Is there a gap in a qubit chain with the move 0011 ↔ 0110?

Each site of an infinite chain has the states |0⟩, |1⟩, and H = Σhᵢ, where hᵢ acts on 4 consecutive sites as P₁ + P₂, with orthogonal projectors on
P₁: |0011⟩ − |0110⟩
P₂: the span of |1000⟩, |1001⟩, |1100⟩
Bound Δ, the infimum of the positive spectrum over all finite defects and domain walls between zero-energy states.

All bounds are rounded outwards (lower ones down, upper ones up). The percentage width comes from the printed bounds, as does the percentage after “at least”, which is rounded down.

The moves conserve the count N(1). Up to period 3, the repeating patterns on which no term acts are 0, 1 and 01.

Upper bounds. H maps a finite defect in such patterns only to other shapes and positions of it, and any positive level among these is at least Δ (z is the Bloch phase per step, tried at ±1). A search of hundreds of defects for low levels gave these examples:
- …000 11 000… only hops, in steps of 1. On it 2H = 6 − z − z⁻¹. At z = 1 this is 2.
- …111 00 111… and …111 0110 111… form a closed class, which stays in place. On it 2H = [[5,−1], [−1,1]]. Here the lowest level is (3 − √5)/2 ≤ 0.3820.
- …000 100 111… and …000 10110 111… form a closed class, which stays in place. On it 2H = [[3,−1], [−1,1]]. Here the lowest level is (2 − √2)/2 ≤ 0.2929.
- …000 111… reaches more than 1000 shapes. Keeping 3, 10, 40, 200, 1000 of them, always adding the narrowest neighbour (widths up to 4, 7, 10, 13, 17), and minimizing ⟨H²⟩/⟨H⟩, which ignores zero modes, gives Δ ≤ 0.189, 0.16488, 0.16440, 0.16440, 0.16440.

On 5 sites, h₁+h₂ splits the strings on which it acts into connected classes:
00011 00110 01100: [[1,−1,0], [−1,2,−1], [0,−1,3]]/2, characteristic polynomial (x − 1)(4x² − 8x + 1), eigenvalues (2 − √3)/2, 1, (2 + √3)/2
00111 01101: [[1,−1], [−1,1]]/2, eigenvalues 0, 1
01000 (and 5 more with this spectrum): 1
10011 10110: [[3,−1], [−1,1]]/2, characteristic polynomial 2x² − 4x + 1, eigenvalues (2 − √2)/2, (2 + √2)/2
11000 (and 1 more with this spectrum): 2

On 7 sites, h₁+h₂+h₃+h₄ has these lowest classes:
0000011 0000110 0001100 0011000 0110000: [[1,−1,0,0,0], [−1,2,−1,0,0], [0,−1,4,−1,0], [0,0,−1,6,−1], [0,0,0,−1,5]]/2, characteristic polynomial 16x⁵ − 144x⁴ + 468x³ − 660x² + 365x − 41, eigenvalues 0.148, 1.09, 1.93, 2.38, …
0000111 0001101 0011001 0110001: [[1,−1,0,0], [−1,2,−1,0], [0,−1,6,−1], [0,0,−1,5]]/2, characteristic polynomial 2x⁴ − 14x³ + 31x² − 23x + 3, eigenvalues 0.164, 1.20, 2.25, 3.39
0001000 (and 26 more with this spectrum): 1
0001110 0011010 0110010: [[1,−1,0], [−1,2,−1], [0,−1,5]]/2, characteristic polynomial 4x³ − 16x² + 15x − 2, eigenvalues 0.159, 1.18, 2.66
0001111 0011011 0011110 0110011 0110110: [[1,−1,0,0,0], [−1,2,0,−1,0], [0,0,1,0,−1], [0,−1,0,6,−1], [0,0,−1,−1,2]]/2, characteristic polynomial (4x² − 6x + 1)(4x³ − 18x² + 17x − 2), eigenvalues 0.137, (3 − √5)/4, 1.13, (3 + √5)/4, …
0010011 0010110 (and 5 more with this spectrum): [[3,−1], [−1,1]]/2, characteristic polynomial 2x² − 4x + 1, eigenvalues (2 − √2)/2, (2 + √2)/2
1100111 1101101 (and 1 more with this spectrum): [[5,−1], [−1,1]]/2, characteristic polynomial x² − 3x + 1, eigenvalues (3 − √5)/2, (3 + √5)/2

Lower bounds. Let εₘ be the least nonzero level of m consecutive terms with open ends. Terms more than 3 apart commute, so their products are ≥ 0, and ‖h‖ ≤ 1. Squaring the block and adding its translates, as Knabe did, then gives Δ ≥ (mεₘ − 3²)/(m − 3), which no length below makes positive. More flexibly, a semidefinite program makes Σᵢⱼhᵢhⱼ/(m − |i − j|) − γΣhᵢ/m + Y⊗1 − 1⊗Y ≥ 0 on the block, where Y acts on the excited states of m − 1 terms, within each class of strings that they connect. Over all translates Y cancels and only distant products are missing, so H² ≥ γH and Δ ≥ γ.
m | largest matrix | εₘ ≥ | in the class of | unknowns in Y | γ | seconds
4 | 5 | 0.1368 | 0001111 | 52 | fails (≈ −0.44) | 0.05
5 | 9 | 0.1368 | 00011111 | 141 | 0.1616 | 0.4
6 | 14 | 0.1368 | 000111110 | 354 | 0.1618 | 0.9
7 | 20 | 0.1368 | 0001111101 | 871 | 0.1632 | 2
8 | 28 | 0.1368 | 00011111010 | 2133 | 0.16426 | 6
9 | 48 | 0.1368 | 000111110100 | – | not run | 0.3

What mattered at m = 7. Each version of that inequality is limited by a worst block state (uncertified), whose products at distance 0, 1, … add up to about the best γ, in units of its energy. With Y = 0 it has 38, 4, 2, 56, ≈0, ≈0, ≈0% of its energy on successive terms (averaged over degenerate states), whereas Y forces equal shares.
version | % of its energy in the leading parts of h | products by distance | γ
Y = 0 | P₁: 96, P₂: 4 | 1.000, −0.112, −0.096, −1.131, ≈0, ≈0, ≈0 | none
no products beyond distance 3 | P₁: 95, P₂: 5 | 1.0000, −0.4250, −0.1097, −0.4177 | 0.0475
full | P₁: 88, P₂: 12 | 1.000, −0.632, −0.211, 0.004, 0.002, 0.0002, 0.0003 | 0.1632

So 0.16426 ≤ Δ ≤ 0.16440, a width of 0.085% of the upper bound. The level ε₉ ≤ 0.1369, with 35, 24, 15, 26, ≈0, ≈0, ≈0, ≈0, ≈0% of its energy on successive terms (averaged over its degenerate states), lies at least 16% below Δ: the ends put it inside the bulk gap.